Bazley against Temple for masses 1, 1 and 5 and charges −2, −1 and 20

In the 3D continuum (ħ = 1), three particles with masses 1, 1 and 5 and charges −2, −1 and 20 have
H = p₁²/2 + p₂²/2 + p₃²/10 + 2/r₁₂ − 40/r₁₃ − 20/r₂₃.
E is the bottom of the spectrum at zero total momentum, with no exchange symmetry imposed.

Final and intermediate bounds are rounded outwards (lower ones down, upper ones up), with the masses around a fixed centre rounded up. Gaps come from the printed bounds.

1. Bazley's projection. Since p₃² = (p₁ + p₂)² = 0.4p₁² − 2p₂²/3 + (5/3)(0.6p₁ + p₂)², the kinetic energy is at least that of masses 0.926 and 1.16 around a fixed centre. Without 2/r₁₂ the ground state is exp(−37.04r₁₃ − 23.2r₂₃), at −740.8 − 232 = −972.8, and the next level is 174 higher. That alone gives E ≥ −972.8. The bare ground state has ⟨r₁₂⟩ = 3/74.08 + 3/46.4 − (3·37.04² + 7·37.04·23.2 + 3·23.2²)/(2·60.24³) ≤ 0.07829, so by Cauchy–Schwarz 2/r₁₂ is at least 2/0.07829 times its projector. That lifts this one state and leaves the next level where it is.
E ≥ −972.8 + min(2/0.07829, 174) ≥ −947.26. It also shows that H's second level is at least −798.8.

2. Unscreened exponents. For ψ = exp(−33.3r₁₃ − 16.7r₂₃),
Hψ/ψ = −832.668 − 0.04/r₁₃ + 0.04/r₂₃ + 2/r₁₂ − 111.222·cos θ, with θ the angle at 3.
1/r₁₃ has mean and standard deviation 33.3, and 1/r₂₃ has 16.7; cos θ has mean 0 and variance 1/3. These are independent. Particle 2's cloud has the potential 1/r − (16.7 + 1/r)e^(−33.4r), and ⟨1/r₁₂²⟩ = ∫k dk/((1 + k²/4435.56)(1 + k²/1115.56))².
⟨1/r₁₂⟩ = 33.3·16.7·(33.3² + 3·33.3·16.7 + 16.7²)/50³ ≈ 13.59627
⟨1/r₁₂²⟩ = 2·556.11²·1387.78/830² − 8·556.11⁴·ln(33.3/16.7)/830³ ≈ 322.4846, so Var(1/r₁₂) ≈ 137.63
⟨1/(r₁₂r₁₃)⟩ = 33.3²·16.7·66.7/50² ≈ 494.0726, so their covariance is about 41.317
⟨1/(r₁₂r₂₃)⟩ = 16.7²·33.3·83.3/50² ≈ 309.4441, so their covariance is about 82.386
⟨cos θ/r₁₂⟩ = 556.11²/50³ ≈ 2.4741
H's mean is −832.668 − 0.04·33.3 + 0.04·16.7 + 2·13.59627, between −806.14 and −806.13, so E ≤ −806.13. Its variance, about (0.04·33.3)² + (0.04·16.7)² + 111.222²/3 + 4·137.63 − 0.16·41.317 + 0.16·82.386 − 444.888·2.4741, is at most 3583.
Temple's inequality, mean − variance/(second level − mean), gives E ≥ −806.14 − 3583/(806.13 − 798.8) ≥ −1294.96.

3. Screened exponents. For ψ = exp(−33r₁₃ − 15.6r₂₃),
Hψ/ψ = −799.416 − 0.4/r₁₃ − 1.28/r₂₃ + 2/r₁₂ − 102.96·cos θ.
1/r₁₃ has mean and standard deviation 33, and 1/r₂₃ has 15.6.
⟨1/r₁₂⟩ = 33·15.6·(33² + 3·33·15.6 + 15.6²)/48.6³ ≈ 12.9013
⟨1/r₁₂²⟩ = 2·514.8²·1332.36/845.64² − 8·514.8⁴·ln(33/15.6)/845.64³ ≈ 291.391, so Var(1/r₁₂) ≈ 124.95
⟨1/(r₁₂r₁₃)⟩ = 33²·15.6·64.2/48.6² ≈ 461.759, so their covariance is about 36.016
⟨1/(r₁₂r₂₃)⟩ = 15.6²·33·81.6/48.6² ≈ 277.447, so their covariance is about 76.187
⟨cos θ/r₁₂⟩ = 514.8²/48.6³ ≈ 2.3087
H's mean is −799.416 − 0.4·33 − 1.28·15.6 + 2·12.9013, between −806.79 and −806.78, so E ≤ −806.78. Its variance, about (0.4·33)² + (1.28·15.6)² + 102.96²/3 + 4·124.95 − 1.6·36.016 − 5.12·76.187 − 411.84·2.3087, is at most 3208.
Temple's inequality gives E ≥ −806.79 − 3208/(806.78 − 798.8) ≥ −1208.80.

Result: −947.26 ≤ E ≤ −806.78. Relative to the trial state's total binding, 806.78, the gaps are 20.6% (no repulsion), 17.4% (Bazley), 60.5% (Temple, unscreened exponents) and 49.8% (Temple, screened exponents). A large basis gives −809.10 (uncertified), 138.16 above the lower bound and 2.32 below the upper. By Eckart's inequality, the ground state's weight in exp(−33r₁₃ − 15.6r₂₃) is at least (806.78 − 798.8)/(947.26 − 798.8) ≥ 0.05.

Second case. Three particles with masses 1, 1 and 5 and charges −3/4, −1 and 20 have
H = p₁²/2 + p₂²/2 + p₃²/10 + 3/(4r₁₂) − 15/r₁₃ − 20/r₂₃.

1. Bazley's projection. Since p₃² = (p₁ + p₂)² = −p₁²/4 + p₂²/5 + 0.8((5/4)p₁ + p₂)², the kinetic energy is at least that of masses 1.06 and 0.962 around a fixed centre. Without 3/(4r₁₂) the ground state is exp(−15.9r₁₃ − 19.24r₂₃), at −477/4 − 192.4 = −311.65, and the next level is 1431/16 higher. That alone gives E ≥ −311.65. The bare ground state has ⟨r₁₂⟩ = 3/31.8 + 3/38.48 − (3·15.9² + 7·15.9·19.24 + 3·19.24²)/(2·35.14³) ≤ 0.1261, so by Cauchy–Schwarz 3/(4r₁₂) is at least (3/4)/0.1261 times its projector.
E ≥ −311.65 + min((3/4)/0.1261, 1431/16) ≥ −305.703. It also shows that H's second level is at least −222.213.

2. Unscreened exponents. For ψ = exp(−12.5r₁₃ − 16.7r₂₃),
Hψ/ψ = −261.084 + 0.04/r₂₃ + 3/(4r₁₂) − 41.75·cos θ, with θ the angle at 3.
1/r₁₃ has mean and standard deviation 12.5, and 1/r₂₃ has 16.7; cos θ has mean 0 and variance 1/3. These are independent. Particle 2's cloud has the potential 1/r − (16.7 + 1/r)e^(−33.4r), and ⟨1/r₁₂²⟩ = ∫k dk/((1 + k²/625)(1 + k²/1115.56))².
⟨1/r₁₂⟩ = 12.5·16.7·(12.5² + 3·12.5·16.7 + 16.7²)/29.2³ ≈ 8.8992400
⟨1/r₁₂²⟩ = 2·208.75²·435.14/122.64² − 8·208.75⁴·ln(16.7/12.5)/122.64³ ≈ 135.72189, so Var(1/r₁₂) ≈ 56.525
⟨1/(r₁₂r₁₃)⟩ = 12.5²·16.7·45.9/29.2² ≈ 140.46997, so their covariance is about 29.229
⟨1/(r₁₂r₂₃)⟩ = 16.7²·12.5·41.7/29.2² ≈ 170.49565, so their covariance is about 21.878
⟨cos θ/r₁₂⟩ = 208.75²/29.2³ ≈ 1.7503
H's mean is −261.084 + 0.04·16.7 + (3/4)·8.8992400, between −253.742 and −253.741, so E ≤ −253.741. Its variance, about (0.04·16.7)² + 41.75²/3 + (9/16)·56.525 + 0.06·21.878 − 62.625·1.7503, is at most 505.0.
Temple's inequality, mean − variance/(second level − mean), gives E ≥ −253.742 − 505.0/(253.741 − 222.213) ≥ −269.760.

3. Screened exponents. For ψ = exp(−12.2r₁₃ − 16.5r₂₃),
Hψ/ψ = −252.654 − 0.36/r₁₃ − 0.2/r₂₃ + 3/(4r₁₂) − 40.26·cos θ.
1/r₁₃ has mean and standard deviation 12.2, and 1/r₂₃ has 16.5.
⟨1/r₁₂⟩ = 12.2·16.5·(12.2² + 3·12.2·16.5 + 16.5²)/28.7³ ≈ 8.72806
⟨1/r₁₂²⟩ = 2·201.3²·421.09/123.41² − 8·201.3⁴·ln(16.5/12.2)/123.41³ ≈ 130.597, so Var(1/r₁₂) ≈ 54.418
⟨1/(r₁₂r₁₃)⟩ = 12.2²·16.5·45.2/28.7² ≈ 134.765, so their covariance is about 28.283
⟨1/(r₁₂r₂₃)⟩ = 16.5²·12.2·40.9/28.7² ≈ 164.925, so their covariance is about 20.912
⟨cos θ/r₁₂⟩ = 201.3²/28.7³ ≈ 1.7141
H's mean is −252.654 − 0.36·12.2 − 0.2·16.5 + (3/4)·8.72806, between −253.800 and −253.799, so E ≤ −253.799. Its variance, about (0.36·12.2)² + (0.2·16.5)² + 40.26²/3 + (9/16)·54.418 − 0.54·28.283 − 0.3·20.912 − 60.39·1.7141, is at most 476.1.
Temple's inequality gives E ≥ −253.800 − 476.1/(253.799 − 222.213) ≥ −268.874.

Result: −268.874 ≤ E ≤ −253.799. Relative to the trial state's total binding, 253.799, the gaps are 22.8% (no repulsion), 20.5% (Bazley), 6.3% (Temple, unscreened exponents) and 5.9% (Temple, screened exponents). A large basis gives −254.935 (uncertified). By Eckart's inequality, the ground state's weight in exp(−12.2r₁₃ − 16.5r₂₃) is at least (253.799 − 222.213)/(268.874 − 222.213) ≥ 0.67.

Third case. Three particles with masses 1, 1 and 5 and charges −3/2, −1 and 20 have
H = p₁²/2 + p₂²/2 + p₃²/10 + 3/(2r₁₂) − 30/r₁₃ − 20/r₂₃.

1. Bazley's projection. Since p₃² = (p₁ + p₂)² = p₁²/4 − p₂²/3 + (4/3)((3/4)p₁ + p₂)², the kinetic energy is at least that of masses 0.953 and 1.08 around a fixed centre. Without 3/(2r₁₂) the ground state is exp(−28.59r₁₃ − 21.6r₂₃), at −428.85 − 216 = −644.85, and the next level is 162 higher. That alone gives E ≥ −644.85. The bare ground state has ⟨r₁₂⟩ = 3/57.18 + 3/43.2 − (3·28.59² + 7·28.59·21.6 + 3·21.6²)/(2·50.19³) ≤ 0.08959, so by Cauchy–Schwarz 3/(2r₁₂) is at least (3/2)/0.08959 times its projector.
E ≥ −644.85 + min((3/2)/0.08959, 162) ≥ −628.11. It also shows that H's second level is at least −482.85.

2. Unscreened exponents. For ψ = exp(−25r₁₃ − 16.7r₂₃),
Hψ/ψ = −542.334 + 0.04/r₂₃ + 3/(2r₁₂) − 83.5·cos θ, with θ the angle at 3.
1/r₁₃ has mean and standard deviation 25, and 1/r₂₃ has 16.7; cos θ has mean 0 and variance 1/3. These are independent. Particle 2's cloud has the potential 1/r − (16.7 + 1/r)e^(−33.4r), and ⟨1/r₁₂²⟩ = ∫k dk/((1 + k²/2500)(1 + k²/1115.56))².
⟨1/r₁₂⟩ = 25·16.7·(25² + 3·25·16.7 + 16.7²)/41.7³ ≈ 12.41583
⟨1/r₁₂²⟩ = 2·417.5²·903.89/346.11² − 8·417.5⁴·ln(25/16.7)/346.11³ ≈ 265.1764, so Var(1/r₁₂) ≈ 111.02
⟨1/(r₁₂r₁₃)⟩ = 25²·16.7·58.4/41.7² ≈ 350.5397, so their covariance is about 40.144
⟨1/(r₁₂r₂₃)⟩ = 16.7²·25·66.7/41.7² ≈ 267.4402, so their covariance is about 60.096
⟨cos θ/r₁₂⟩ = 417.5²/41.7³ ≈ 2.4038
H's mean is −542.334 + 0.04·16.7 + (3/2)·12.41583, between −523.05 and −523.04, so E ≤ −523.04. Its variance, about (0.04·16.7)² + 83.5²/3 + (9/4)·111.02 + 0.12·60.096 − 250.5·2.4038, is at most 1980.
Temple's inequality, mean − variance/(second level − mean), gives E ≥ −523.05 − 1980/(523.04 − 482.85) ≥ −572.32.

3. Screened exponents. For ψ = exp(−24.8r₁₃ − 16r₂₃),
Hψ/ψ = −522.624 − 0.24/r₁₃ − 0.8/r₂₃ + 3/(2r₁₂) − 79.36·cos θ.
1/r₁₃ has mean and standard deviation 24.8, and 1/r₂₃ has 16.
⟨1/r₁₂⟩ = 24.8·16·(24.8² + 3·24.8·16 + 16²)/40.8³ ≈ 12.04375
⟨1/r₁₂²⟩ = 2·396.8²·871.04/359.04² − 8·396.8⁴·ln(24.8/16)/359.04³ ≈ 249.8645, so Var(1/r₁₂) ≈ 104.81
⟨1/(r₁₂r₁₃)⟩ = 24.8²·16·56.8/40.8² ≈ 335.7773, so their covariance is about 37.092
⟨1/(r₁₂r₂₃)⟩ = 16²·24.8·65.6/40.8² ≈ 250.1930, so their covariance is about 57.493
⟨cos θ/r₁₂⟩ = 396.8²/40.8³ ≈ 2.3183
H's mean is −522.624 − 0.24·24.8 − 0.8·16 + (3/2)·12.04375, between −523.32 and −523.31, so E ≤ −523.31. Its variance, about (0.24·24.8)² + (0.8·16)² + 79.36²/3 + (9/4)·104.81 − 0.72·37.092 − 2.4·57.493 − 238.08·2.3183, is at most 1818.
Temple's inequality gives E ≥ −523.32 − 1818/(523.31 − 482.85) ≥ −568.26.

Result: −568.26 ≤ E ≤ −523.31. Relative to the trial state's total binding, 523.31, the gaps are 23.2% (no repulsion), 20.0% (Bazley), 9.4% (Temple, unscreened exponents) and 8.6% (Temple, screened exponents). A large basis gives −525.34 (uncertified). By Eckart's inequality, the ground state's weight in exp(−24.8r₁₃ − 16r₂₃) is at least (523.31 − 482.85)/(568.26 − 482.85) ≥ 0.47.